The best order of 6 unequal ions in a linear harmonic trap

6 classical particles move on the x axis: 4 of kind A (charge q = 1, trap energy 0.5x²), 1 of kind B (charge q = 6, trap energy 3x²) and 1 of kind C (charge q = 9, trap energy 4.5x²). A pair at distance r adds qq′/r. Find the order in the ground state, and enclose its energy E₀.

Bounds, including the cost of other orders, are rounded outwards (lower ones down, upper ones up), and the closest rival's energy down and its slack up. Percentages come from the printed bounds.

Clusters first. Write each trap energy as kx²/2. The k total 19, so Lagrange's identity bounds the trap energy below by Σ_pairs kk′r²/38, and each pair can be minimized alone.
pair | number | energy | best r | minimum
AA | 6 | (1/38)r² + 1/r | 2.668 | 0.5621
AB | 4 | (3/19)r² + 6/r | 2.668 | 3.3728
AC | 4 | (9/38)r² + 9/r | 2.668 | 5.0592
BC | 1 | (27/19)r² + 54/r | 2.668 | 30.3553
So E₀ ≥ 67.45. The sum of a triple's three such pair energies has the minimum (certified as below) AAA 1.882 (×4), ABA 7.629 (×6), ACA 11.018 (×6), ACB 40.447 (×4). Each pair lies in 4 triples, and dividing the total by 4 gives E₀ ≥ 70.29. The 15 clusters of 4, divided by 6, give 73.53. The 6 clusters of 5, divided by 4, give 76.10.

In a fixed order each pair energy is convex in x′ − x, so it lies above its tangent at trial positions, a constant force qq′/r². The particles then decouple. With G the net force on one from the others, minimizing kx²/2 − Gx gives E ≥ E_trial − Σ (kx − G)²/(2k) for that whole order. Take AABCAA at −3.41, −2.61, −1.28, 0.88, 2.49, 3.31. For each later particle, a row gives the distance, the pair energy and the force on that particle.
A₁ | 0.8, 1.25, 1.563 | 2.13, 2.8169, 1.322 | 4.29, 2.0979, 0.489 | 5.9, 0.1695, 0.029 | 6.72, 0.1488, 0.022
A₂ | 1.33, 4.5113, 3.392 | 3.49, 2.5788, 0.739 | 5.1, 0.1961, 0.038 | 5.92, 0.1689, 0.029
B₃ | 2.16, 25, 11.574 | 3.77, 1.5915, 0.422 | 4.59, 1.3072, 0.285
C₄ | 1.61, 5.5901, 3.472 | 2.43, 3.7037, 1.524
A₅ | 0.82, 1.2195, 1.487
particle | G | kx | slack
A₁ | −3.425 | −3.41 | 0.00011
A₂ | −2.635 | −2.61 | 0.00031
B₃ | −7.567 | −7.68 | 0.0011
C₄ | 7.806 | 7.92 | 0.00072
A₅ | 2.474 | 2.49 | 0.00013
A₆ | 3.347 | 3.31 | 0.00068
The rows' pair energies sum to 6.4831 + 7.4551 + 27.8987 + 9.2938 + 1.2195, and the trap adds 26.1982. The minimum for AABCAA is therefore in [78.5453, 78.5484].

trial for AABCAA | lower | upper | gap/E₀
equal spacing 1.3 from −3.35, matched to the equilibrium | 0.1 | 89 | 113%
equilibrium rounded to 0.1 | 78.43 | 78.58 | 0.19%
equilibrium rounded to 0.01 | 78.5453 | 78.5484 | 0.0039%
equilibrium rounded to 0.001 | 78.547793 | 78.547871 | 9.9×10⁻⁵%
Measured from the final upper bound, the cluster bounds leave 14%, 11%, 6.4% and 3.1%.

The closest rival, AAACBA, taken at −3.47, −2.7, −2.02, −0.54, 1.64, 3.2, has the unbalanced forces 0.007, −0.052, 0.065, −0.06, 0.053, −0.003, so it can't go below its energy less its slack, 78.715 − 0.004 = 78.711. Certifying all 15 orders (up to reflection) at their equilibria, in interval arithmetic, took 0.01 s.
rank | order | spacings | E, at least
1 | AABCAA | 0.80, 1.34, 2.15, 1.61, 0.83 | 78.547859
2 | AAACBA | 0.77, 0.69, 1.48, 2.18, 1.56 | 78.714
3 | AACABA | 0.82, 1.60, 1.40, 1.20, 1.54 | 79.066
4 | AAABCA | 0.75, 0.66, 1.21, 2.14, 1.86 | 79.328
5 | AABACA | 0.80, 1.32, 1.18, 1.39, 1.85 | 79.464
6 | AAACAB | 0.77, 0.68, 1.47, 1.41, 1.23 | 79.75
7 | AAAACB | 0.74, 0.63, 0.62, 1.39, 2.23 | 79.88
8 | ABAACA | 1.53, 1.12, 0.58, 1.32, 1.84 | 80.35
9 | AACAAB | 0.82, 1.60, 1.32, 0.58, 1.15 | 80.47
10 | AAABAC | 0.75, 0.66, 1.20, 1.16, 1.40 | 80.95
11 | AAAABC | 0.73, 0.62, 0.59, 1.14, 2.14 | 81.12
12 | AABAAC | 0.79, 1.31, 1.10, 0.57, 1.33 | 81.46
13 | ACAAAB | 1.83, 1.29, 0.54, 0.54, 1.11 | 81.97
14 | ABAAAC | 1.51, 1.08, 0.53, 0.54, 1.29 | 82.56
15 | BAAAAC | 1.08, 0.52, 0.50, 0.52, 1.27 | 84.30
The first equilibrium's energy is at most 78.547860. So 78.547859 ≤ E₀ ≤ 78.547860, and the ground state is AABCAA. Any inequivalent order costs at least 0.16 more, about 0.20% of E₀.